Density-matrix bounds for HPCPH as it twists about P1–P2, (4e, 4o)

The model geometry is C2, with these bond lengths in Å: each C–P 1.64; P1–H1, P2–H2 1.40. Angles: P1–C–P2 180°, H1–P1–C 99°. Dihedral: H1–P1–P2–H2 −93°. From there the two halves turn rigidly about P1–P2, until the dihedral H1–P1–P2–H2 is θ = 0°, 30°, 60°, 90°, 120°, 150° and 180°. At each point H is the Coulomb Hamiltonian of 4 electrons in the 4 natural orbitals of a ¹A CASSCF/cc-pVDZ solution, with 17 inner orbitals (9 a, 8 b) kept full. This finite model is defined by its integrals in double precision, and its lower bounds say nothing about the continuum.

Orbitals at 90° (C2 labels; main atomic weights):
1 (b), 2 (a): π(C–P); P 3p 51%, C 2p 47%
3 (b): π*(C–P); P 3p 49%, C 2p 49%
4 (a): π*(C–P); C 2p 49%, P 3p 49%

E(θ) is H's lowest singlet eigenvalue, in millihartree (mEh) from −720.419 hartree. The correlation energy will mean its depth below the restricted Hartree–Fock solution of H that is reached from Φ, the closed-shell determinant of these orbitals with most weight in that state. How do the lower bounds hold up along this path, and do MP2 or coupled cluster fall below them?

Energy bounds are rounded outwards (lower ones down, upper ones up), and MP2, CCSD and CCSD(T) energies towards E. The bounds' gaps, and the percentages that follow, come from the printed numbers, and are rounded up where marked ≤.

⟨H⟩ is linear in the one- and two-electron density matrices (the moments), so its minimum under conditions that every state obeys is a lower bound, here certified in interval arithmetic. The minimizing moments are called the optimum. With annihilators a, occupations n = a†a and their total N, ⟨B†B⟩ ≥ 0 for any linear combination B of monomials aa (D), a†a† (Q) or a†a (G). For aaa (T1) or a†aa (T2), the three-electron terms cancel in ⟨B†B + BB†⟩ ≥ 0. The moments are spin-invariant, and obey the sum rules ⟨X(N − 4)⟩ = ⟨XS_z⟩ = 0 for X = 1 or a†a.

Full CI gives the trial state Ψ (¹A), which is numerically exact, so the gaps below are the lower bounds' own slack.
θ | natural occupations | weight of Φ | correlation energy | E ≤
0° | 1.88 1.00 1.00 0.12 | 0.45 | 97.2 | 0.974
30° | 1.90 1.81 0.19 0.10 | 0.86 | 64.5 | −26.758
60° | 1.90 1.87 0.13 0.10 | 0.89 | 59.2 | −49.461
90° | 1.90 1.90 0.10 0.10 | 0.90 | 57.7 | −57.601
120° | 1.90 1.88 0.13 0.10 | 0.89 | 59.3 | −50.043
150° | 1.90 1.82 0.18 0.10 | 0.86 | 64.4 | −27.843
180° | 1.88 1.00 1.00 0.12 | 0.45 | 95.8 | 1.012

Lower bounds, with each gap as a share of the correlation energy:
θ | DQ | DQG | DQG+T1 | DQG+T1+T2
0° | −45.9 (48%) | −0.879 (1.9%) | 0.973 (≤ 0.0011%) | 0.973 (≤ 0.0011%)
30° | −90.6 (99%) | −28.718 (3.0%) | −26.892 (0.21%) | −26.797 (0.060%)
60° | −118.3 (116%) | −51.267 (3.1%) | −49.642 (0.31%) | −49.538 (0.13%)
90° | −127.6 (121%) | −59.352 (3.0%) | −57.864 (0.46%) | −57.707 (0.18%)
120° | −118.8 (116%) | −51.830 (3.0%) | −50.219 (0.30%) | −50.117 (0.12%)
150° | −92.1 (99.8%) | −29.781 (3.0%) | −27.974 (0.20%) | −27.882 (0.061%)
180° | −45.1 (48%) | −0.836 (1.9%) | 1.011 (≤ 0.0011%) | 1.011 (≤ 0.0011%)
mean seconds | 0.01 | 0.02 | 0.02 | 0.04

Next is the DQG optimum, uncertified. An eigenvalue is the least value of a condition's mean square over B with coefficients of norm 1 (– if above −10⁻⁵).
θ | DQG gap | largest difference from Ψ's occupations | T1 eigenvalue | T2 eigenvalue | gap closed by T1
0° | 1.853 | 0.0034 | −0.0067 | −0.0095 | 99.9%
30° | 1.960 | 0.0046 | −0.010 | −0.018 | 93%
60° | 1.806 | 0.0052 | −0.0082 | −0.014 | 90%
90° | 1.751 | 0.0040 | −0.0075 | −0.013 | 85%
120° | 1.787 | 0.0058 | −0.0079 | −0.014 | 90%
150° | 1.938 | 0.0056 | −0.010 | −0.017 | 93%
180° | 1.848 | 0.0034 | −0.0067 | −0.0095 | 99.9%

At 30°, where the DQG gap is largest in mEh, Ψ has the leading weights |2200⟩ 0.859, |2020⟩ 0.058, |1111⟩ 0.052 (digits are occupations of that point's natural orbitals, in order). The DQG optimum violates T1, for example on orbitals 2 [π(C–P)] and 3, 4 [π*(C–P)]. Take B₁ = a₄↓a₄↑a₂↑ and B₂ = a₃↓a₃↑a₂↑ (braces are anticommutators).
rounded mean of | Ψ | DQG
{B₁†, B₁} = n₂↑n₄↑n₄↓ + (1−n₂↑)(1−n₄↑)(1−n₄↓) = 1 − n₂↑ − n₄↑ − n₄↓ + n₂↑n₄↑ + n₂↑n₄↓ + n₄↑n₄↓ | 0.073 | 0.072
{B₂†, B₂} = n₂↑n₃↑n₃↓ + (1−n₂↑)(1−n₃↑)(1−n₃↓) | 0.012 | 0.003
{B₁†, B₂} = [n₂↑ + (1−n₂↑)]a†₄↑a†₄↓a₃↓a₃↑ = a†₄↑a†₄↓a₃↓a₃↑ | 0.028 | 0.030
In the last column the cross term's size exceeds the Cauchy–Schwarz limit √(0.072×0.003) = 0.015. For B = B₁ − 2B₂, ⟨B†B + BB†⟩ = 0.072 + 4×0.003 − 4×0.030 = −0.036, against 0.009 in Ψ. Alone, this 2×2 block gives E ≥ −28.327, closing 20% of the gap.

At 90°, Ψ has the leading weights |2200⟩ 0.898, |1111⟩ 0.044, |2002⟩ 0.022. The DQG optimum violates T1, for example on orbitals 2 [π(C–P)] and 3, 4 [π*(C–P)]. Take B₁ = a₃↓a₃↑a₂↑ and B₂ = a₄↓a₄↑a₂↑.
rounded mean of | Ψ | DQG
{B₁†, B₁} = n₂↑n₃↑n₃↓ + (1−n₂↑)(1−n₃↑)(1−n₃↓) = 1 − n₂↑ − n₃↑ − n₃↓ + n₂↑n₃↑ + n₂↑n₃↓ + n₃↑n₃↓ | 0.044 | 0.048
{B₂†, B₂} = n₂↑n₄↑n₄↓ + (1−n₂↑)(1−n₄↑)(1−n₄↓) | 0.011 | 0.005
{B₁†, B₂} = [n₂↑ + (1−n₂↑)]a†₃↑a†₃↓a₄↓a₄↑ = a†₃↑a†₃↓a₄↓a₄↑ | 0.022 | 0.024
In the last column the cross term's size exceeds the Cauchy–Schwarz limit √(0.048×0.005) = 0.015. For B = B₁ − 2B₂, ⟨B†B + BB†⟩ = 0.048 + 4×0.005 − 4×0.024 = −0.028, against 0.000 in Ψ. Alone, this 2×2 block gives E ≥ −58.811, closing 31% of the gap.

At 180°, Ψ has the leading weights |2200⟩ 0.454, |2020⟩ 0.454, |1111⟩ 0.065. The DQG optimum violates T1, for example on orbitals 1 [π(C–P)], 2, 3 [nonbonding] and 4 [π*(C–P)]. Take B₁ = a₂↑a₁↓a₁↑, B₂ = a₄↓a₄↑a₂↑ and B₃ = a₄↑a₃↓a₁↑.
rounded mean of | Ψ | DQG
{B₁†, B₁} = n₁↑n₁↓n₂↑ + (1−n₁↑)(1−n₁↓)(1−n₂↑) = 1 − n₁↑ − n₁↓ − n₂↑ + n₁↑n₁↓ + n₁↑n₂↑ + n₁↓n₂↑ | 0.467 | 0.478
{B₂†, B₂} = n₂↑n₄↑n₄↓ + (1−n₂↑)(1−n₄↑)(1−n₄↓) | 0.467 | 0.478
{B₃†, B₃} = n₁↑n₃↓n₄↑ + (1−n₁↑)(1−n₃↓)(1−n₄↑) | 0.043 | 0.030
{B₁†, B₂} = [n₂↑ + (1−n₂↑)]a†₁↑a†₁↓a₄↓a₄↑ = a†₁↑a†₁↓a₄↓a₄↑ | −0.155 | −0.187
{B₁†, B₃} = [n₁↑ + (1−n₁↑)]a†₁↓a†₂↑a₄↑a₃↓ = a†₁↓a†₂↑a₄↑a₃↓ | 0.116 | 0.107
{B₂†, B₃} = −[n₄↑ + (1−n₄↑)]a†₂↑a†₄↓a₃↓a₁↑ = −a†₂↑a†₄↓a₃↓a₁↑ | −0.116 | −0.107
For B = B₁ − B₂ − 6B₃, the last column gives ⟨B†B + BB†⟩ = 0.478 + 0.478 + 36×0.030 + 2×0.187 − 12×0.107 − 12×0.107 = −0.158, against 0.008 in Ψ. Alone, this 3×3 block gives E ≥ 0.204, closing 56% of the gap.

MP2, CCSD (iterated from the CISD amplitudes) and CCSD(T) are floating-point values for the same H, on the restricted Hartree–Fock solution that Φ relaxes to. A value below a lower bound is marked with the first rung that shows it. Unmarked values lie above E.
θ | HOMO–LUMO gap (hartree) | MP2 | CCSD | CCSD(T)
0° | 0.26 | 70.0 | −3.3 < DQG | −12.8 < DQG
30° | 0.38 | 5.1 | −26.656 | −26.716
60° | 0.45 | −22.8 | −49.344 | −49.364
90° | 0.49 | −32.4 | −57.482 | −57.498
120° | 0.45 | −23.5 | −49.930 | −49.946
150° | 0.38 | 3.5 | −27.745 | −27.794
180° | 0.26 | 69.3 | −3.3 < DQG | −14.4 < DQG
CCSD is below this H's exact energy at 0° and 180°, at 180° by at least 1.011 − (−3.3) = 4.311 mEh (4.5% of the correlation energy). CCSD(T) is below this H's exact energy at 0° and 180°, at 180° by at least 1.011 − (−14.4) = 15.411 mEh (16% of the correlation energy).

One point's lower bound and another's upper bound enclose E(180°) − E(90°), which the trial energies put at 58.613.
conditions | at least | at most | width over that
DQG | −0.836 − (−57.601) = 56.765 | 1.012 − (−59.352) = 60.364 | 6.1%
DQG+T1 | 1.011 − (−57.601) = 58.612 | 1.012 − (−57.864) = 58.876 | 0.45%
DQG+T1+T2 | 1.011 − (−57.601) = 58.612 | 1.012 − (−57.707) = 58.719 | 0.18%
DQG proves that 90° is the lowest of these points in this orbital space, whereas DQ cannot rule out 30°, 60°, 120° or 150°.